The ground-state spin of spins 5/2 on a ring of 12 with third-neighbour bonds

All 12 sites have spin s = 5/2. H = Σ J Sᵢ·Sⱼ over 24 bonds:
J = 2 on the path 1–2–…–12, 1–4, 1–10, 1–12, 2–5, 5–8, 6–9, 9–12
J = −1 on 2–11, 3–6, 3–12, 4–7, 7–10, 8–11
Without diagonalizing, which total spin from 0 to 30 has the least energy E(S)? M is the total Sᶻ.

Bounds, including those in the coupled state's steps, are rounded outwards (lower ones down, upper ones up). Differences and the percentage come from the printed bounds.

Lieb–Mattis fails on the loop 1–2–3–12–1, with its 3 antiferromagnetic bonds. A best collinear state turns 2, 4, 6, 8, 10, 12 down and frustrates 2–11, 3–6, 3–12, 4–7, 7–10, 8–11, for an energy −262.5 + 2×37.5 = −187.5 and |M| = 0.

S(A) sums the spins on the sites A, and a ⊗ b → c gives the sizes of two spins and of their sum. In a coupled state Sᵢ acts as gᵢS(A) (projection theorem), with g = 1 at first. Joining A to B adds the energy K times the product S(A)·S(B), where K = Σ J gᵢgⱼ over the bonds between them:
  Align S(2,4) to 5: g = 1/2.
  Align S(5,9) to 5: g = 1/2.
  Align S(6,8) to 5: g = 1/2.
  Align S(10,12) to 5: g = 1/2.
  S(6,8) with S₇, 5 ⊗ 5/2 → 5/2: product (8.75 − 30 − 8.75)/2 = −15, K = 2×2×(1/2) = 2, energy −30; g scales by (30 − 15)/8.75 = 12/7 and −5/7.
  S(10,12) with S₁₁, 5 ⊗ 5/2 → 5/2: product (8.75 − 30 − 8.75)/2 = −15, K = 2×2×(1/2) = 2, energy −30; g scales by (30 − 15)/8.75 = 12/7 and −5/7.
  S(2,4) with S₃, 5 ⊗ 5/2 → 5/2: product (8.75 − 30 − 8.75)/2 = −15, K = 2×2×(1/2) = 2, energy −30; g scales by (30 − 15)/8.75 = 12/7 and −5/7.
  S(2,3,4) with S(10,11,12), 5/2 ⊗ 5/2 → 5: product (30 − 8.75 − 8.75)/2 = 6.25, K = −2×1×(−5/7)×(6/7) = 60/49, energy 375/49; g scales by 1/2 and 1/2.
  S(5,9) with S(6,7,8), 5 ⊗ 5/2 → 5/2: product (8.75 − 30 − 8.75)/2 = −15, K = 4×2×(1/2)×(6/7) = 24/7, energy −360/7; g scales by (30 − 15)/8.75 = 12/7 and −5/7.
  S₁ with S(2,3,4,10,11,12), 5/2 ⊗ 5 → 5/2: product (8.75 − 8.75 − 30)/2 = −15, K = 4×2×(3/7) = 24/7, energy −360/7; g scales by (8.75 − 15)/8.75 = −5/7 and 12/7.
  S(1,2,3,4,10,11,12) with S(5…9), 5/2 ⊗ 5/2 → 0: product (0 − 8.75 − 8.75)/2 = −8.75, K = 4×2×(36/49)×(6/7) − 2×1×(−30/49)×(−30/49) − 2×1×(25/49)×(36/49) = 8496/2401, energy < −30.96.
So min E ≤ −3×30 + 375/49 − 2×360/7 − 30.96 < −216.16, with S = 0. A matrix-product state certifies E(0) ≤ −221.65. Any sector with a lower bound above that is out.

Split H − 12M into solvable pieces, whose minima add up to a lower bound. M′ is a piece's own M:
  2 S₂·S₃ − 6M′ is least at 5/2 ⊗ 5/2 → 2: 2×(−5.75) − 6×2 = −23.5; likewise S₃·S₄, S₆·S₇, S₇·S₈, S₁₀·S₁₁ and S₁₁·S₁₂
  −S₂·S₁₁ is least at 5/2 ⊗ 5/2 → 5: −6.25; likewise S₃·S₆, S₃·S₁₂, S₄·S₇, S₇·S₁₀ and S₈·S₁₁
  2 S(1,5)·S(2,4) − 6M′ is least at 5 ⊗ 5 → 2: 2×(−27) − 6×2 = −66; likewise S(1,9)·S(10,12) and S(5,9)·S(6,8)
The pieces' fields total 2×6 = 12 on every site. The sum is −6×23.5 − 6×6.25 − 3×66 = −376.5, so at M = S, E(S) ≥ −376.5 + 12S. That reaches −221.65 at S ≈ 12.90, and excludes S ≥ 13.

A moment bound minimizes ⟨H⟩ requiring only ⟨O†O⟩ ≥ 0 for spin polynomials O of a given degree (at degree 3, scalars and vectors on connected sites), and that S² acts as S(S+1) in the moments used. Optimality adds two facts about a sector's lowest state: ⟨[H, Sᵢ·Sⱼ×Sₖ]⟩ = 0, and ⟨[O, [H, O]]⟩ ≥ 0 for O = Σ c Sᵢ·Sⱼ. Certified bounds on E(S) (costs are for S = 0), with a dash where one wasn't run:
S | multiplets | degree 1 (14 moments, <0.1 s) ≥ | degree 2 (408, 0.3 s) ≥ | + optimality (408, 0.4 s) ≥ | + degree 3 (4155, 33 s) ≥ | trial ≤
0 | 1,949,156 | −269.13 | −223.95 | −223.37 | −221.91 | −221.65
1 | 5,696,691 | −271.78 | −224.00 | −223.39 | −221.79 | −220.70
2 | 9,010,561 | −271.79 | −222.80 | −222.16 | −220.49 | –
3 | 1.2×10⁷ | −270.48 | −220.79 | – | – | –
4 | 1.3×10⁷ | −268.06 | −218.06 | – | – | –
5 | 1.4×10⁷ | −264.76 | −214.64 | – | – | –
6 | 1.5×10⁷ | −260.79 | −210.52 | – | – | –
7 | 1.4×10⁷ | −256.17 | −205.67 | – | – | –
8 | 1.3×10⁷ | −250.89 | −200.10 | – | – | –
9 | 1.1×10⁷ | −244.94 | −193.80 | – | – | –
10 | 9,383,451 | −238.34 | −186.75 | – | – | –
11 | 7,582,366 | −231.07 | −178.94 | – | – | –
12 | 5,891,666 | −223.15 | −170.37 | – | – | –
The spins not listed are already excluded.

Degree 1 removes none; degree 2 removes S = 3 to 12; optimality removes none; degree 3 removes S = 2. E(0) is enclosed to 0.26 (0.12% of 221.65). The bounds don't decide between S = 0 and 1. The trial energy for S = 1 is 0.95 above that for 0, and E(1) is enclosed to 1.09.

Uncertified, symmetrized ⟨Sᵢ·Sⱼ⟩ at S = 0 in the last relaxation (trial state in brackets), for one bond of each symmetry class: −5.82 (−5.88) on 1–2, −6.23 (−6.24) on 1–4, −7.36 (−7.38) on 2–3, −1.81 (−2.05) on 2–11.